Weighted Anderson clusters for the spin-(2, ½, 2) Heisenberg chain of linked triangles

Each cell n ∈ ℤ has spins aₙ, bₙ and cₙ of lengths 2, ½ and 2 (ħ = 1), and

H = Σₙ [aₙ·bₙ + bₙ·cₙ + aₙ·cₙ − 0.5 cₙ·aₙ₊₁].

Bound the ground-state energy per cell, e, by sharing each coupling among its copies in a finite cluster, equally and then optimally.

Gaps come from the printed, rounded bounds.

If the translates of K add up to H, then e is at least K's lowest level. All bounds are verified and rounded outwards. On the consecutive sites a₁, b₁, c₁, a₂, b₂ (written a₁…b₂), equal shares give

K = (1/2) (a₁·b₁ + a₂·b₂) + b₁·c₁ + a₁·c₁ − (1/2) c₁·a₂.

The lowest sectors of K begin at −5.526 for total spin 0 (4 multiplets), −8.789 for 1 (12), −8.102 for 2 (17) and −6.976 for 3 (16). So e ≥ −8.789.

The lowest multiplet has ⟨a₁·b₁⟩ = 1.00 and ⟨a₂·b₂⟩ = −1.46. To first order, moving part of a positive coupling to a copy with a higher mean raises the level. Optimizing and rounding gives

K = a₁·b₁ + b₁·c₁ + a₁·c₁ − 0.5 c₁·a₂.

The lowest sectors of K begin at −7.5692 for total spin 1, −7.5692 for 2, −7.5692 for 3 and −6.033 for 4. The lowest is a root of 8λ⁴ + 72λ³ − 24λ² − 929λ − 693. So e ≥ −7.570. These shares leave b₂ out altogether.

Matrix-product states of bond dimension χ give e ≤ −6.906 (χ = 2), −7.221 (χ = 4), −7.271 (χ = 8), −7.289 (χ = 16), −7.294 (χ = 32) and −7.295 (χ = 48). For 7 of the 12 clusters tried, picked by their results, the table has the lower bound with equal shares, that level's total spin, and the bound with optimized shares. A gap is the distance to −7.295 as a fraction of |e| ≈ 7.295.

cluster | spins | states | equal shares | total spin | gap | optimized | gap | time
a₁…a₂ | 4 | 250 | −7.570 | degenerate | 3.8% | −7.570 | 3.8% | 0.01 s
a₁…b₂ | 5 | 500 | −8.789 | 1 | 20% | −7.570 | 3.8% | 0.02 s
b₁…c₂ | 5 | 500 | −8.789 | 1 | 20% | −7.570 | 3.8% | 0.02 s
c₁…a₃ | 5 | 1250 | −7.570 | ½ | 3.8% | −7.570 | 3.8% | 0.01 s
a₁…c₂ | 6 | 2500 | −7.570 | degenerate | 3.8% | −7.570 | 3.8% | 0.02 s
a₁…a₃ | 7 | 12500 | −7.496 | 1 | 2.8% | −7.425 | 1.8% | 0.2 s
a₁…b₃ | 8 | 25000 | −8.220 | 3/2 | 13% | −7.425 | 1.8% | 0.8 s

So −7.425 ≤ e ≤ −7.295. The lower bound comes from the row a₁…a₃, by a separate certificate that is not printed.

On a₁…a₃, the rounded shares below, listed from left to right, prove e ≥ −7.426. This cluster's −7.425 in the table above uses the shares before rounding. At the optimum, some state of the lowest level gives all copies of a term one mean. The means are uncertified.

term | copies' means at equal shares | new shares | common mean at the optimum | trial state
aₙ·bₙ | −1.50, 0.95 | 0.22, 0.78 | −1.245 | −1.334
bₙ·cₙ | 0.86, −1.35 | 0.25, 0.75 | 0.687 | 0.824
aₙ·cₙ | −5.17, −5.21 | 0.27, 0.73 | −5.124 | −5.114
cₙ·aₙ₊₁ | 3.40, 3.75 | −0.34, −0.16 | 3.487 | 3.342

With coupling J on cₙ·aₙ₊₁, the cluster a₁…b₂ has these rounded best shares. The upper bounds use χ ≤ 16.

J | equal-share bound | shares of aₙ·bₙ | e ≥ | e ≤
−0.25 | −7.933 | 1, 0 | −6.696 | −6.518
−0.75 | −9.706 | 1, 0 | −8.501 | −8.158
−1 | −10.652 | 1, 0 | −9.457 | −9.072
−1.5 | −12.584 | 1, 0 | −11.403 | −10.964